Ground-state positivity for the transverse-field Ising model on a graph of five sites and five bonds

Each site has a spin ½ with Pauli matrices X, Y, Z, and a string is a product of these. Without a trial state, bound ⟨O⟩ from below in every ground state, for
  (a) H = −Z₁Z₂ − Z₂Z₃ − Z₂Z₄ − Z₃Z₄ − Z₄Z₅ − 2X₁ − 2X₂ − 2X₃ − 2X₄ − 2X₅
    O = X₄
  (b) H = 2Z₁Z₂ + 4Z₂Z₃ + 4Z₂Z₄ + 2Z₃Z₄ + 2Z₄Z₅ − 5X₁ − 2X₂ − 5X₃ − 2X₄ − 2X₅
    O = X₃
  (c) H = −Z₁Z₂ − Z₂Z₃ − Z₂Z₄ − Z₃Z₄ − Z₄Z₅ − X₁ − X₂ − X₃ − X₄ − X₅
    O = X₂
  (d) H = Z₁Z₂ + Z₂Z₃ + Z₂Z₄ + Z₃Z₄ + Z₄Z₅ − 3X₁ − 3X₂ − 3X₃ − 3X₄ − 3X₅
    O = X₅

Lower bounds are rounded down. Percentages come from the rounded numbers as printed.

(a) No operator A can lower a ground state's energy E₀, so ⟨A†[H, A]⟩ = ⟨A†(H − E₀)A⟩ ≥ 0. Write Re for the Hermitian part. Take
  A₁ = Y₄ + 2iZ₄
    [H, A₁] = 2iZ₂X₄ + 2iZ₃X₄ + 2iX₄Z₅ − 4iZ₄ − 8Y₄
    Re(A₁†[H, A₁]) = −16 + 2Z₂Z₄ + 2Z₃Z₄ + 2Z₄Z₅ + 20X₄
Let W = Re(A₁†[H, A₁]), and compare it with O term by term:
operator | coefficient in W | in 20·O
X₄ | 20 | 20
Z₂Z₄ | 2 | 0
Z₃Z₄ | 2 | 0
Z₄Z₅ | 2 | 0
1 | −16 | 0
So 20·O = W + 16 − 2Z₂Z₄ − 2Z₃Z₄ − 2Z₄Z₅. As ⟨W⟩ ≥ 0 and no string's mean exceeds 1 in size, ⟨O⟩ ≥ (16 − 2 − 2 − 2)/20 = 1/2 = 0.5.

Numerically (uncertified) the mean is 0.874, of which the bound proves 57%.

(b) Squares have nonnegative means in any state. A commutator with H has mean 0 in any eigenstate. Take
  A₁ = 9Z₃ − 6iY₃ − Z₄
    [H, A₁] = −48Z₂X₃ − 24X₃Z₄ − 60Z₃ + 90iY₃ − 4iY₄
    Re(A₁†[H, A₁]) = −1080 − 288Z₂Z₃ + 48Z₂X₃Z₄ − 84Z₃Z₄ + 1194X₃ + 4X₄ + 24Y₃Y₄
  A₂ = 12 + 12Z₂Z₃ + 3Z₃Z₄ − 10iZ₂Y₃
    A₂†A₂ = 397 + 288Z₂Z₃ + 72Z₃Z₄ + 72Z₂Z₄ − 240X₃ − 60Z₂X₃Z₄
  i[H, Y₃Z₄]/2 = 4Z₂X₃Z₄ + 2X₃ + 5Z₃Z₄ − 2Y₃Y₄, whose mean is 0
Let W = Re(A₁†[H, A₁]) + A₂†A₂ + 3(i[H, Y₃Z₄]/2):
operator | in W | in 960·O
X₃ | 1194 − 240 + 3·2 = 960 | 960
Z₂Z₃ | −288 + 288 = 0 | 0
Z₂X₃Z₄ | 48 − 60 + 3·4 = 0 | 0
Z₃Z₄ | −84 + 72 + 3·5 = 3 | 0
X₄ | 4 | 0
Y₃Y₄ | 24 + 3·(−2) = 18 | 0
Z₂Z₄ | 72 | 0
1 | −1080 + 397 = −683 | 0
So 960·O = W + 683 − 3Z₃Z₄ − 4X₄ − 18Y₃Y₄ − 72Z₂Z₄. Thus ⟨O⟩ ≥ (683 − 3 − 4 − 18 − 72)/960 = 293/480 ≥ 0.6104.

Numerically the mean is 0.928, of which the bound proves 66%.

(c) Take
  A₁ = Y₂ + 3iZ₂
    [H, A₁] = 2iZ₁X₂ + 2iX₂Z₃ + 2iX₂Z₄ − 2iZ₂ − 6Y₂
    Re(A₁†[H, A₁]) = −12 + 2Z₁Z₂ + 2Z₂Z₃ + 2Z₂Z₄ + 20X₂
Let W = Re(A₁†[H, A₁]):
operator | in W | in 20·O
X₂ | 20 | 20
Z₁Z₂ | 2 | 0
Z₂Z₃ | 2 | 0
Z₂Z₄ | 2 | 0
1 | −12 | 0
So 20·O = W + 12 − 2Z₁Z₂ − 2Z₂Z₃ − 2Z₂Z₄. Thus ⟨O⟩ ≥ (12 − 2 − 2 − 2)/20 = 3/10 = 0.3.

Numerically the mean is 0.529, of which the bound proves 57%.

(d) Take
  A₁ = 7Z₅ − 6iY₅ − Z₄
    [H, A₁] = −12Z₄X₅ − 36Z₅ − 6iY₄ + 42iY₅
    Re(A₁†[H, A₁]) = −504 − 36Z₄Z₅ + 6X₄ + 522X₅ + 36Y₄Y₅
  i[H, Z₄Y₅]/2 = X₅ − 3Y₄Y₅ + 3Z₄Z₅, whose mean is 0
Let W = Re(A₁†[H, A₁]) + 12(i[H, Z₄Y₅]/2):
operator | in W | in 534·O
X₅ | 522 + 12 = 534 | 534
Z₄Z₅ | −36 + 12·3 = 0 | 0
X₄ | 6 | 0
Y₄Y₅ | 36 + 12·(−3) = 0 | 0
1 | −504 | 0
So 534·O = W + 504 − 6X₄. Thus ⟨O⟩ ≥ (504 − 6)/534 = 83/89 ≥ 0.9325.

Numerically the mean is 0.986, of which the bound proves 95%.